Rydberg blockade on a king's graph with vacancies (49 atoms), at detuning Δ = 4

49 atoms sit on a square grid of spacing 1 (dots are empty):
  1  2  3  .  4  5  6  .
  7  .  8  9 10 11 12 13
 14 15 16 17  . 18 19 20
  . 21  . 22 23 24 25 26
 27 28 29 30 31  .  .  .
 32 33 34  . 35 36 37 38
  . 39  . 40  . 41 42 43
 44  . 45 46 47 48  . 49
A radius of 1.6 blockades 119 pairs. No such pair may be doubly excited. In units of half the Rabi frequency, H = −Σ σˣᵢ − Δk on the allowed configurations, where k counts excited atoms and Δ = 4. Bound the lowest energy E₀.

Bounds, including those on Hψ/ψ, ⟨k⟩ and the cliques' levels, are rounded outwards (lower ones down, upper ones up). Widths come from the printed bounds.

Keeping the blockade only inside the cliques {1,2,7}, {3,8,9}, {4,5,10,11}, {6,12,13}, {14,15,21}, {16,17,22}, {18,23,24}, {19,20,25,26}, {27,28,32,33}, {29,30,34}, {31,35,36}, {37,38,42,43}, {39,44}, {40,45,46}, {41,47,48}, {49} enlarges the space, which can only lower the energy. Each clique is then a superatom whose drive grows as √size, with lowest level −(4 + √(16 + 4×4))/2 > −4.829, −(4 + √(16 + 4×3))/2 > −4.646, −(4 + √(16 + 4×2))/2 > −4.45 and −(4 + √(16 + 4×1))/2 > −4.237, so E₀ ≥ −4×4.829 − 10×4.646 − 4.45 − 4.237 = −74.463. Keeping it inside the larger parts {1…24} and {25…49}, with 9018 and 27,540 states, certified diagonalization gives E₀ ≥ −34.918 − 39.729 = −74.647.

Off-diagonal elements are ≤ 0, so E₀ ≥ min Hψ/ψ for any ψ > 0 (Barta). The N(k) configurations with k excitations leave at most F(k) atoms free to be excited. Take ψ = 1.3ᵏ. Then Hψ/ψ (last column) is lowest for an excited set that leaves the most free:
k | N | F | −k/1.3 − 4k − 1.3F ≥
0 | 1 | 49 | −63.7
1 | 49 | 47 | −65.87
2 | 1057 | 44 | −66.74
3 | 13,268 | 42 | −68.91
4 | 108,000 | 39 | −69.78
5 | 601,834 | 36 | −70.65
6 | 2,364,942 | 33 | −71.52
7 | 6,658,860 | 30 | −72.39
8 | 13,534,269 | 27 | −73.26
9 | 19,884,054 | 24 | −74.13
10 | 21,035,883 | 21 | −75
11 | 15,874,174 | 17 | −74.57
12 | 8,396,580 | 14 | −75.44
13 | 3,019,250 | 11 | −76.3
14 | 698,616 | 8 | −77.17
15 | 93,300 | 4 | −76.74
16 | 5437 | 0 | −76.31
So this ψ gives E₀ ≥ −77.17. From above, ψ = 4ᵏ weights the rows by N×16ᵏ, mostly k = 13 (5.0%), k = 14 (18.3%), k = 15 (39.2%) and k = 16 (36.5%). The unrounded weights give ⟨k⟩ ≥ 15.052, so E₀ ≤ −(4 + 2/4)⟨k⟩ ≤ −67.73.

Now let ψ be any function of k. Barta gives E₀ ≥ −76.5 if every ratio r(k) = ψ(k+1)/ψ(k) has F(k)r(k) ≤ 76.5 − 4k − k/r(k−1). Rounding each down:
  r(0) = 76.5/49 → 1.561
  r(1) = (76.5 − 4 − 1/1.561)/47 → 1.528
  r(2) = (76.5 − 8 − 2/1.528)/44 → 1.527
  r(3) = (76.5 − 12 − 3/1.527)/42 → 1.488
  then 1.482, 1.475, 1.467, 1.457, 1.444, 1.427, 1.404, 1.45, 1.444, 1.408, 1.319, 1.281
and finally 76.5 − 64 − 16/1.281 ≈ 0.0098 ≥ 0. This is a tridiagonal eigenproblem with squared off-diagonals (k+1)F(k) = 49, 94, 132, 168, 195, 216, 231, 240, 243, 240, 231, 204, 182, 154, 120, 64. Rayleigh's upper bound replaces F(k) by its mean (k+1)N(k+1)/N(k), giving 49, 86.3, 113, 130, 139, 141, 138, 130, 119, 106, 91.3, 76.2, 60.8, 45.4, 30.0, 14.9.

Barta's and Rayleigh's bounds, each optimized separately, with parameters counted after symmetry and widths relative to the 3.75 that driving provably gains below −64:
  ψ(k), from the two tridiagonal eigenvalues (16 parameters): [−76.50, −67.75], 233%
The cliques do better from below, and narrow that to [−74.463, −67.75], 179%.

Elsewhere ψ(k) gives [−10.82, −9.61] at Δ = −4, [−29.36, −22.12] at Δ = 0, [−50.04, −39.55] at Δ = 2 and [−323.17, −320.74] at Δ = 20. For large Δ the ends approach −16Δ − 64/Δ and −16Δ − 14.9/Δ.